Ising network of five spins with a mode that stretches two bonds

With Pauli matrices X, Y, Z, and no cut-off on the quanta, whose energy is the unit,
H = h + a†a + gV(a + a†), g = 0.6,
h = X₁ + X₂ + X₃ + X₄ + X₅ + Z₁Z₂ + Z₂Z₃ + Z₂Z₄ + Z₂Z₅ + Z₄Z₅,
V = Z₁Z₂ + Z₄Z₅.
Enclose the lowest energy E.

Bounds are rounded outwards (lower ones down, upper ones up). Gaps come from the printed numbers.

h has the lowest level −5.9926. With |A|² = A†A, dropping |a + gV|² leaves h − 0.36V² ≥ −6.860, where
V² = 2 + 2Z₁Z₂Z₄Z₅.
The bound ignores the commutators
C = [h, V] = −2i(Y₁Z₂ + Z₁Y₂ + Y₄Z₅ + Z₄Y₅),
D = [V, C] = −4(X₁ + X₂ + X₄ + X₅),
C†C = 16 + 8(X₁X₂ + X₄X₅) + 8(Y₁Z₂Y₄Z₅ + Y₁Z₂Z₄Y₅ + Z₁Y₂Y₄Z₅ + Z₁Y₂Z₄Y₅).

Eigenstates have ⟨[H, Va]⟩ = ⟨(C − V)a − gV²⟩ = 0. Adding cg times this and its adjoint turns the square into |a + g(1 − c)V − gcC|², and leaves h − g²[(1 + c²)V² − c(1 − c)D + c²C†C]. Its lowest level, a lower bound on E for any c, is at least −6.671 at c = 0.05, −6.562 at 0.1, −6.538 at 0.15, −6.604 at 0.2 and −6.772 at 0.25 (near the best of eleven values tried, 10 ms in all). For c = 0.15 the operator is
h − 0.3681V² + 0.0459D − 0.0081C†C = −0.8658 + 0.8164(X₁ + X₂ + X₄ + X₅) + X₃ − 0.0648(X₁X₂ + X₄X₅) + Z₁Z₂ + Z₂Z₃ + Z₂Z₄ + Z₂Z₅ + Z₄Z₅ − 0.0648(Y₁Z₂Y₄Z₅ + Y₁Z₂Z₄Y₅ + Z₁Y₂Y₄Z₅ + Z₁Y₂Z₄Y₅) − 0.7362Z₁Z₂Z₄Z₅.

The adiabatic bound works with the coordinate q = (a + a†)/2 instead. The zero-point energy of an oscillator of frequency κ gives a†a ≥ (1 − κ²)q² − (1 − κ)/2, and what is left can be minimized at each q. The lowest level of h + 1.2qV is concave in q, so it lies above its chords, and its slope is at most 2.4 in size. At q = −1.4, −1.2, …, 1.4 it is at least −6.26, −6.033, −5.865, −5.763, −5.727, −5.757, −5.847, −5.993, −6.188, −6.427, −6.702, −7.009, −7.341, −7.695, −8.066. With κ = 0.3 the worst piece is −5.681 − 1.66q + 0.91q² − 0.35, at q ≈ 0.912, so E ≥ −6.789. A finer and wider grid gives −6.785 at κ = 0.3, and a coherent state at q = 0.8 gives E ≤ −6.368.

Ritz gives −6.273 with 1 quantum, −6.384 with 2, −6.4425 with 4 and −6.4473927 with 8. From below, E ≥ x if every 32×32 pivot Fₙ = h + n − x − (n + 1)g²VFₙ₊₁⁻¹V is positive, where a completed square shows Fₙ ≥ n/2 for large n. With that and Ritz at 19 quanta, E is in [−6.4473970, −6.4473969] (60 ms). Relative to the shift from h's level (≈ 0.455) the gaps are 91% (square), 20% (commutator) and 74% (adiabatic).

uncertified means | h | V² | D | C†C
lowest level at c = 0 | −5.91 | 2.64 | 12.75 | 26.33
at c = 0.15 | −5.83 | 2.76 | 11.73 | 28.16
Ritz state, with ⟨a†a⟩ ≈ 0.58 | −5.73 | 2.78 | 11.27 | 30.01

As g varies, with the lower bounds on the left:
g | square | commutator (c) | adiabatic (κ) | E | coherent state
0.15 | −6.042 | −6.020 (0.15) | −6.114 (0.88) | [−6.013, −6.012] | −6.004
0.3 | −6.193 | −6.104 (0.15) | −6.269 (0.7) | [−6.077, −6.076] | −6.046
0.45 | −6.459 | −6.264 (0.15) | −6.478 (0.5) | [−6.206, −6.205] | −6.145
0.6 | −6.860 | −6.538 (0.15) | −6.785 (0.3) | [−6.448, −6.447] | −6.368
0.9 | −8.157 | −7.668 (0.1) | −8.013 (0.1) | [−7.582, −7.581] | −7.536
1.2 | −10.242 | −9.829 (0.05) | −10.213 (0.05) | [−9.744, −9.743] | −9.724